Self-gravitating matter in 3D: 12 fermions (10 up, 2 down)

In the 3D continuum, with ħ = G = m = 1, 12 fermions (10 up, 2 down) have H = Σ pᵢ²/2 − Σ 1/rᵢⱼ, with 66 pairs. Bound the lowest energy E at zero total momentum.

Final and intermediate bounds are rounded outwards (lower ones down, upper ones up). Gaps come from the printed bounds.

1. Pairs. Since Σ pᵢ² = Σ (pᵢ − pⱼ)²/12, H is 1/6 of a sum over pairs of −∇² − 6/r, whose lowest even and odd levels are −9 and −9/4. Ignoring the Pauli principle, E ≥ −11·9 = −99.
The swaps of internal states sum to at least the total content (column − row) of the Young diagram with rows 10, 2, which is 45 − 1 = 44. So on average at least 55 pairs are odd in space, and E ≥ −(1/6)(11·9 + 55·(9/4)) = −297/8 ≥ −37.13.

2. Each particle as a nucleus. Following Lévy-Leblond, H = Σᵢ Σⱼ (pⱼ²/22 − 1/(2rᵢⱼ)) over j ≠ i. For each i the other 11 are independent fermions with levels −11/(8n²), where n = 1, 2, 3, … has 1, 4, 9, … orbitals.
For ten choices of i they fill the shells as 2, 5, 4, and Σ 1/n² = 2 + 5/4 + 4/9 = 133/36.
For two choices of i they fill the shells as 2, 4, 5, and Σ 1/n² = 2 + 4/4 + 5/9 = 32/9.
So E ≥ −(11/8)·(10·(133/36) + 2·(32/9)) = −8723/144 ≥ −60.58.

3. A determinant. Fill the unit oscillator's orbitals, labelled by Cartesian quanta: (0,0,0) (1,0,0) (0,1,0) (0,0,1) (2,0,0) (1,1,0) (1,0,1) (0,2,0) (0,1,1) (0,0,2) for spin up; (0,0,0) (1,0,0) for spin down. The pair distribution follows from the form factors ⟨a|e^(ik·r)|b⟩, quoted without e^(−x/2), where x = k²/2. Each mode contributes the Laguerre polynomial Lₙ(y) on the diagonal, and the squared modulus (m!/n!)y^(n−m)[Lₘ^(n−m)(y)]² between m < n quanta, with y half the square of that component of k.
Averaged over directions, the square of the diagonal form factors' sum is 144 − 128x + 608x²/15 − 16x³/3 + x⁴/4.
Exchange removes the sum of all squared moduli, 10 + 5x² − x³ + x⁴/4 (spin up) and 2 + x²/5 (spin down).
Halving the rest, Σ⟨e^(ik·rᵢⱼ)⟩ = (66 − 64x + 53x²/3 − 13x³/6)e^(−x). By Fourier transformation, xʲe^(−x) adds to ⟨rˢ⟩ the Gaussian's value times (−s/2)(1 − s/2)…(j − 1 − s/2).
In Σ⟨1/rᵢⱼ⟩ the powers of x count as 1, 1/2, 3/4, 15/8 times √(2/π), which gives (66 − 32 + 53/4 − 65/16)·√(2/π) ≥ 34.458.
No particle can lose a quantum, so the centre of mass is in its ground state, and the relative motion has the oscillator energy 16 + 33/2 = 65/2, half of it kinetic.
The best dilation gives E ≤ −34.458²/65 ≤ −18.26. Jensen's inequality with Σ⟨rᵢⱼ²⟩ = 390 would have given only −66³/(390·65) ≤ −11.34.

Result: −37.13 ≤ E ≤ −18.26. Relative to the trial state's total binding, 18.26, the gaps are 442% (pairs), 103% (even and odd pairs) and 232% (Lévy-Leblond). As bosons in one Gaussian, the 12 would reach −(66·√(2/π))²/33 ≤ −84.03, so the Pauli principle costs at least 46.9.

Second case. With ħ = G = m = 1, 12 fermions (9 up, 3 down) have H = Σ pᵢ²/2 − Σ 1/rᵢⱼ, with 66 pairs.

1. Pairs. Since Σ pᵢ² = Σ (pᵢ − pⱼ)²/12, H is 1/6 of a sum over pairs of −∇² − 6/r, whose lowest even and odd levels are −9 and −9/4. Ignoring the Pauli principle, E ≥ −11·9 = −99.
The swaps of internal states sum to at least the total content (column − row) of the Young diagram with rows 9, 3, which is 36 + 0 = 36. So on average at least 51 pairs are odd in space, and E ≥ −(1/6)(15·9 + 51·(9/4)) = −333/8 ≥ −41.63.

2. Each particle as a nucleus. Following Lévy-Leblond, H = Σᵢ Σⱼ (pⱼ²/22 − 1/(2rᵢⱼ)) over j ≠ i. For each i the other 11 are independent fermions with levels −11/(8n²), where n = 1, 2, 3, … has 1, 4, 9, … orbitals.
For nine choices of i they fill the shells as 2, 6, 3, and Σ 1/n² = 2 + 6/4 + 3/9 = 23/6.
For three choices of i they fill the shells as 2, 5, 4, and Σ 1/n² = 2 + 5/4 + 4/9 = 133/36.
So E ≥ −(11/8)·(9·(23/6) + 3·(133/36)) = −6017/96 ≥ −62.68.

3. A determinant. Fill the unit oscillator's orbitals, labelled by Cartesian quanta: (0,0,0) (1,0,0) (0,1,0) (0,0,1) (2,0,0) (1,1,0) (1,0,1) (0,2,0) (0,0,2) for spin up; (0,0,0) (1,0,0) (0,1,0) for spin down.
Averaged over directions, the square of the diagonal form factors' sum is 144 − 120x + 107x²/3 − 153x³/35 + 27x⁴/140.
Exchange removes the sum of all squared moduli, 9 + 59x²/15 − 5x³/7 + 27x⁴/140 (spin up) and 3 + 8x²/15 (spin down).
Halving the rest, Σ⟨e^(ik·rᵢⱼ)⟩ = (66 − 60x + 15.6x² − 64x³/35)e^(−x).
In Σ⟨1/rᵢⱼ⟩ the powers of x count as 1, 1/2, 3/4, 15/8 times √(2/π), which gives (66 − 30 + 11.7 − 24/7)·√(2/π) ≥ 35.323.
No particle can lose a quantum, so the centre of mass is in its ground state, and the relative motion has the oscillator energy 15 + 33/2 = 63/2, half of it kinetic.
The best dilation gives E ≤ −35.323²/63 ≤ −19.80. Jensen's inequality with Σ⟨rᵢⱼ²⟩ = 378 would have given only −66³/(378·63) ≤ −12.07.

Result: −41.63 ≤ E ≤ −19.80. Relative to the trial state's total binding, 19.80, the gaps are 400% (pairs), 110% (even and odd pairs) and 217% (Lévy-Leblond). As bosons in one Gaussian, the 12 would reach −(66·√(2/π))²/33 ≤ −84.03, so the Pauli principle costs at least 42.4.

Third case. With ħ = G = m = 1, 12 fermions (8 up, 4 down) have H = Σ pᵢ²/2 − Σ 1/rᵢⱼ, with 66 pairs.

1. Pairs. Since Σ pᵢ² = Σ (pᵢ − pⱼ)²/12, H is 1/6 of a sum over pairs of −∇² − 6/r, whose lowest even and odd levels are −9 and −9/4. Ignoring the Pauli principle, E ≥ −11·9 = −99.
The swaps of internal states sum to at least the total content (column − row) of the Young diagram with rows 8, 4, which is 28 + 2 = 30. So on average at least 48 pairs are odd in space, and E ≥ −(1/6)(18·9 + 48·(9/4)) = −45.

2. Each particle as a nucleus. Following Lévy-Leblond, H = Σᵢ Σⱼ (pⱼ²/22 − 1/(2rᵢⱼ)) over j ≠ i. For each i the other 11 are independent fermions with levels −11/(8n²), where n = 1, 2, 3, … has 1, 4, 9, … orbitals.
For eight choices of i they fill the shells as 2, 7, 2, and Σ 1/n² = 2 + 7/4 + 2/9 = 143/36.
For four choices of i they fill the shells as 2, 6, 3, and Σ 1/n² = 2 + 6/4 + 3/9 = 23/6.
So E ≥ −(11/8)·(8·(143/36) + 4·(23/6)) = −583/9 ≥ −64.78.

3. A determinant. Fill the unit oscillator's orbitals, labelled by Cartesian quanta: (0,0,0) (1,0,0) (0,1,0) (0,0,1) (2,0,0) (1,1,0) (0,2,0) (0,0,2) for spin up; (0,0,0) (1,0,0) (0,1,0) (0,0,1) for spin down.
Averaged over directions, the square of the diagonal form factors' sum is 144 − 112x + 92x²/3 − 362x³/105 + 179x⁴/1260.
Exchange removes the sum of all squared moduli, 8 + 3x² − 7x³/15 + 179x⁴/1260 (spin up) and 4 + x² (spin down).
Halving the rest, Σ⟨e^(ik·rᵢⱼ)⟩ = (66 − 56x + 40x²/3 − 313x³/210)e^(−x).
In Σ⟨1/rᵢⱼ⟩ the powers of x count as 1, 1/2, 3/4, 15/8 times √(2/π), which gives (66 − 28 + 10 − 313/112)·√(2/π) ≥ 36.068.
No particle can lose a quantum, so the centre of mass is in its ground state, and the relative motion has the oscillator energy 14 + 33/2 = 61/2, half of it kinetic.
The best dilation gives E ≤ −36.068²/61 ≤ −21.32. Jensen's inequality with Σ⟨rᵢⱼ²⟩ = 366 would have given only −66³/(366·61) ≤ −12.87.

Result: −45 ≤ E ≤ −21.32. Relative to the trial state's total binding, 21.32, the gaps are 364% (pairs), 111% (even and odd pairs) and 204% (Lévy-Leblond). As bosons in one Gaussian, the 12 would reach −(66·√(2/π))²/33 ≤ −84.03, so the Pauli principle costs at least 39.03.